Proving the ground-state spin of a seven-site cluster with 12 bonds as a hopping varies

The seven sites have one orbital each, and the 12 bonds are 1–2–…–7, 1–7, 2–5, 3–6, 3–7, 4–7 and 5–7. The Hamiltonian is H = −t Σ hᵢⱼ + U Σ nᵢ↑nᵢ↓, where hᵢⱼ = Σσ (c†ᵢσ cⱼσ + h.c.) hops along a bond. Here t = 1 and U = 4, so energies are in units of t.

Let H(λ) be this Hamiltonian with the hopping on 2–3 and 2–5 multiplied by λ. E(S) is the finite model's lowest energy with six electrons and total spin S. Which spin is lowest at each point of 1 ≤ λ ≤ 2?

Lower bounds are rounded down, intervals where the spin is proved are rounded inwards, and those that contain a crossing outwards. Percentages come from the printed intervals.

Values on a grid prove nothing in between, but each E is a minimum of functions linear in λ, and so is concave. It therefore lies above the chord through any two lower bounds, between their points, and below the straight line ⟨H(λ)⟩ of any one trial state, whose slope is that state's hopping energy on the scaled bonds per unit λ. The lower bounds below come from verified Cholesky factorizations (the numbers of multiplets are 490 for S = 0 and 588 for S = 1; 1.1 s in all), and the lines from the lowest state at each point, rounded upwards.

λ | E(0) ≥ | line above E(0) | E(1) ≥ | line above E(1) | other spins ≥
1 | −6.1999 | −5.5817 − 0.618λ | −6.1185 | −5.4275 − 0.6909λ | −5.8965
1.3 | −6.4335 | −5.2131 − 0.9386λ | −6.3825 | −4.9656 − 1.0898λ | −6.2741
1.5 | −6.6423 | −4.9189 − 1.1489λ | −6.6323 | −4.5323 − 1.3999λ | −6.5651
1.54 | −6.6891 | −4.8552 − 1.1908λ | −6.6893 | −4.4549 − 1.4508λ | −6.6269
1.6 | −6.7624 | −4.756 − 1.2539λ | −6.7785 | −4.3483 − 1.5188λ | −6.7217
2 | −7.3532 | −3.927 − 1.713λ | −7.4547 | −3.7829 − 1.8358λ | −7.4147

The lines above E(1) from λ = 1.6 and 2 meet at λ ≈ 1.7836, at a height of −7.0572. The nearest rival chord, under the other spins, is at −7.0398 there and clears both ends too, so S = 1 on that whole interval. Between λ = 1.5 and 1.54, the chord under E(1) minus the line −4.9189 − 1.1489λ above E(0) goes from 0.00995 to −0.001094, which gives S = 0 from 1.5 up to 1.536. Between λ = 1.6 and 1.54, the chord under E(0) minus the line −4.3483 − 1.5188λ above E(1) goes from 0.01598 to −0.001848, which gives S = 1 from 1.6 down to 1.547. The points were chosen one at a time, each near the middle of a long stretch that was still open. Using every interval's chords and the lines from its two ends, they decide this much:

point added | proved | share of the range left open
1 and 2 | S = 0 on (1, 1.11); S = 1 on (1.88, 2) | 77%
1.5 | S = 0 on (1, 1.19) and (1.42, 1.52); S = 1 on (1.76, 2) | 47%
1.6 | S = 0 on (1, 1.19) and (1.42, 1.53); S = 1 on (1.55, 2) | 25%
1.3 | S = 0 on (1, 1.53); S = 1 on (1.55, 2) | 2.0%
1.54 | S = 0 on (1, 1.5388); S = 1 on (1.5399, 2) | 0.11%

The singlet and the triplet cross somewhere in 1.5388 ≤ λ ≤ 1.5399. At λ = 1.54 their lines' slopes are −1.1908 and −1.4508, so raising λ favours the triplet.